Band bottom of a hexagonal array of quantum dots with space group P3̄m1

A particle in the infinite continuum has H = −∇²/(4π²) + V. The cell is spanned by two unit vectors 120° apart and a perpendicular one of length 1. With centres in fractional coordinates, V = −0.8 in balls of radius 0.2 centred at (1/3, 2/3, 0.15) and (2/3, 1/3, 0.85); and V = 0 elsewhere. Bound its least energy E₀.

Bounds are rounded outwards (lower ones down, upper ones up), and each term in a sum's upper bound is rounded up. Percentage widths come from the printed numbers.

The balls fill f = 2×(4π/3)×0.2³/(√3/2) ≈ 0.077389 of the cell. So ⟨V⟩ ≈ −0.061911, its variance is σ² ≈ 0.04570, and −0.8 ≤ E₀ ≤ −0.0619. Wave vectors are listed in the reciprocal basis, so exp(2πi G·r) is periodic for integers G = (h, j, l), and |G|² = (4/3)[h² + hj + j² + 0.75l²]. The ground state is periodic, and every wave but the constant has kinetic energy t = |G|² ≥ 1. Temple's bound is ⟨V⟩ − σ²/(1 − 0.8 − ⟨V⟩) ≥ −0.237. Capping all those t at 1 lowers H to 1 + V minus the projector on the constant. So E is a lower bound if 1 + V − E is positive, with harmonic mean at least 1. At E = −0.1682 that mean is 1/(0.077389/0.3682 + 0.922611/1.1682) ≈ 1.00005.

The Fourier coefficients are V(G) = V f F S, where F = 3(sin x − x cos x)/x³ at x = 2π|G| × radius, and S is the mean of exp(−2πi G·r) over the centres. Let w sum |V(G)|² over a set of equivalent G, so that by Parseval the w total σ². Off the constant, H ≥ t − 0.8, so by the Schur complement any E below 0.2 with Σ w/(t − 0.8 − E) ≤ ⟨V⟩ − E is a lower bound. Try E = −0.0882, with F and w calculated from unrounded values:

G | count | t | x | F | S | w | w/(t − 0.7118) ≤
(0, 0, 1) | 2 | 1 | 1.26 | 0.851 | 0.588 | 0.001917 | 0.00666
(1, 0, 0) | 6 | 4/3 | 1.45 | 0.805 | −0.5 | 0.0037228 | 0.00599
(1, 0, 1) | 6 | 7/3 | 1.92 | 0.677 | −0.995 | 0.01042 | 0.00643
(0, 1, 1) | 6 | 7/3 | 1.92 | 0.677 | 0.407 | 0.00174 | 0.00108
(1, 1, 0) | 6 | 4 | 2.51 | 0.495 | 1 | 0.005642 | 0.00172
(0, 0, 2) | 2 | 4 | 2.51 | 0.495 | −0.309 | 0.000180 | 0.00006
(1, 1, 1) | 12 | 5 | 2.81 | 0.403 | 0.588 | 0.002584 | 0.00061
(2, 0, 0) | 6 | 16/3 | 2.90 | 0.375 | −0.5 | 0.000809 | 0.00018
(1, 0, 2) | 6 | 16/3 | 2.90 | 0.375 | −0.669 | 0.00145 | 0.00032
(0, 1, 2) | 6 | 16/3 | 2.90 | 0.375 | 0.978 | 0.003097 | 0.00068

The remaining 0.01414, or 31% of σ², has t ≥ 19/3 and adds at most 0.00252. The total, 0.02625, is under ⟨V⟩ − E ≥ 0.02628, so E₀ ≥ −0.0882, which beats −0.1682.

In real space, cut out a ball of radius 0.325 around each dot, with a free (Neumann) wall, which can only lower the energy. These don't overlap, and H ≥ 0 between them. At E = −0.2062 the radial solution sin(qr)/r has q ≈ 4.842, no node, and u′/u ≈ −1.670 at r = 0.2. The outer solution, with decay rate 2.853 and no slope at the wall, has the lower value −1.671 there. Joined, they make a positive u with Hu ≥ Eu, so E₀ ≥ −0.2062, which is no better than −0.0882.

Now keep all waves below t = Λ, and write [g] for a function's matrix in them. Schur's bound subtracts ([V²] − [V]²)/(Λ − 0.8 − E) from [V]. Capping the kinetic energy at Λ replaces [V] by [1/(Λ + V − E)]⁻¹ − Λ + E, since a positive g is at least [1/g]⁻¹. Either way, E is a lower bound if t plus that matrix has no eigenvalue below E.

waves | Λ | Ritz (upper) | Schur | capped | width/(⟨V⟩ − E₀) | time
1 | 1 | −0.06 | −0.19 | −0.17 | 652% | 11 ms
21 | 4 | −0.073 | −0.086 | −0.084 | 65% | 5 ms
59 | 19/3 | −0.0776 | −0.0814 | −0.0811 | 21% | 11 ms
145 | 12 | −0.0785 | −0.0798 | −0.0798 | 7.7% | 40 ms
405 | 25 | −0.07867 | −0.07914 | −0.07913 | 2.7% | 0.3 s
1057 | 44 | −0.07878 | −0.07898 | −0.07898 | 1.2% | 3.0 s

So −0.07898 ≤ E₀ ≤ −0.07878. The table's percentages take ⟨V⟩ − E₀ as 0.016869. From 145 waves on, the width falls about as Λ^−1.4. The Ritz state has kinetic energy 0.021, and 12% of its weight in the balls, which fill 7.7%.

Second-order perturbation theory has Σw/t ≈ 0.00192 + 0.00279 + 0.00447 + 0.00075 + 0.00141 + 0.00005 + 0.00052 + 0.00015 + 0.00027 + 0.00058, plus at most 0.00224. Its energy, in [−0.0771, −0.0748], is provably too high.

At other strengths:

V scaled by | ⟨V⟩ | capped, one wave | E₀ from 405 waves
−1 | 0.0619 | 0.0350 | [0.05043, 0.05068]
0.25 | −0.0155 | −0.0190 | [−0.01639, −0.01636]
1 | −0.0619 | −0.1682 | [−0.07913, −0.07867]
4 | −0.2476 | −2.3074 | [−0.784, −0.765]